Two strictly correlated electrons in a Gaussian cloud with a Gaussian core

In continuous three-dimensional space, two electrons have a density ρ that is the sum of a part ∝ exp(−r²), holding 1, and a part ∝ exp(−r²/25), holding 1. Pairs at distance d repel with w = exp(−d/2)/d. V is the least mean repulsion of any plan, a joint distribution of the two positions with density ρ.

Bounds on the repulsion are rounded outwards (lower ones down, upper ones up). Gaps come from the printed numbers.

The distance is at most r₁ + r₂, with equality on opposite sides of the centre. Its mean is therefore at most ∫rρ ≈ 1·1.128 + 1·5.642 = 6.770, and as w is falling and convex, V ≥ w(∫rρ) ≥ 0.00500. Convexity also makes it best to match small radii with large ones, since swapping partners brings two distances closer together whenever one pair has both larger radii. With N(r) the mean number within r, the optimal plan has N(r₁) = t and N(r₂) = 2 − t, for t uniform in (0, 1). The two radii meet at r = 2.01.

To bound its energy, cut t into K equal slices. Since w is convex, a pair's mean repulsion in a slice is at least w at its mean distance (Jensen), and at most the chord of w there, drawn across all distances that the positions' ranges allow (w at the least, if they are unbounded). For K = 5, with the chords from unrounded radii:
t | inner radius | outer radius | mean distance | repulsion ≥ | ≤
0 to 0.2 | 0 to 0.706 | 7.62 to ∞ | 0.511 + 9.20 | 0.00080 | 0.00292
0.2 to 0.4 | 0.706 to 0.960 | 6.07 to 7.62 | 0.8373 + 6.793 | 0.00288 | 0.00339
0.4 to 0.6 | 0.960 to 1.20 | 4.83 to 6.07 | 1.08 + 5.44 | 0.00588 | 0.00662
0.6 to 0.8 | 1.20 to 1.49 | 3.54 to 4.83 | 1.337 + 4.209 | 0.01126 | 0.01308
0.8 to 1 | 1.49 to 2.01 | 2.01 to 3.54 | 1.7075 + 2.7362 | 0.02439 | 0.03202

Averaging over the slices, with the last upper bound standing for V in gap/V:
K | V ≥ | V ≤ | gap/V | time
1 | 0.00500 | 0.18213 | 1901% | <0.01 s
2 | 0.00785 | 0.02429 | 176% | <0.01 s
5 | 0.009042 | 0.011606 | 28% | <0.01 s
20 | 0.009299 | 0.009464 | 1.8% | 0.03 s
100 | 0.0093160 | 0.0093230 | 0.075% | 0.2 s
500 | 0.00931673 | 0.00931706 | 0.0035% | 0.8 s

The dual certificate is the Kantorovich potential u, with u′(r) = w′(r + f), where f is the partner's radius, and u(∞) = 0. Then u(r₁) + u(r₂) − w(d) is greatest on the plan, where it equals 0.06172, so V = ∫ρu − 0.06172. Uncertified values:
r | N(r) | f | w(r + f) | u(r) | u(f)
0.24 | 0.010 | 11.9 | 0.00019 | 0.06171 | 0.00020
0.42 | 0.051 | 9.87 | 0.00057 | 0.06167 | 0.00062
0.63 | 0.151 | 8.146 | 0.00142 | 0.06155 | 0.00158
0.84 | 0.301 | 6.76 | 0.00294 | 0.06128 | 0.00338
1 | 0.433 | 5.8524 | 0.00474 | 0.06089 | 0.00558
1.2 | 0.600 | 4.836 | 0.00810 | 0.06006 | 0.00976
1.4 | 0.746 | 3.923 | 0.01312 | 0.05865 | 0.01620
1.7 | 0.905 | 2.679 | 0.02557 | 0.05465 | 0.03264
2.3 | 1.050 | 1.823 | 0.03087 | 0.04051 | 0.05208
4.2 | 1.297 | 1.337 | 0.01133 | 0.01388 | 0.05917
6.1 | 1.605 | 0.955 | 0.00416 | 0.00487 | 0.06102
8.2 | 1.854 | 0.623 | 0.00138 | 0.00154 | 0.06156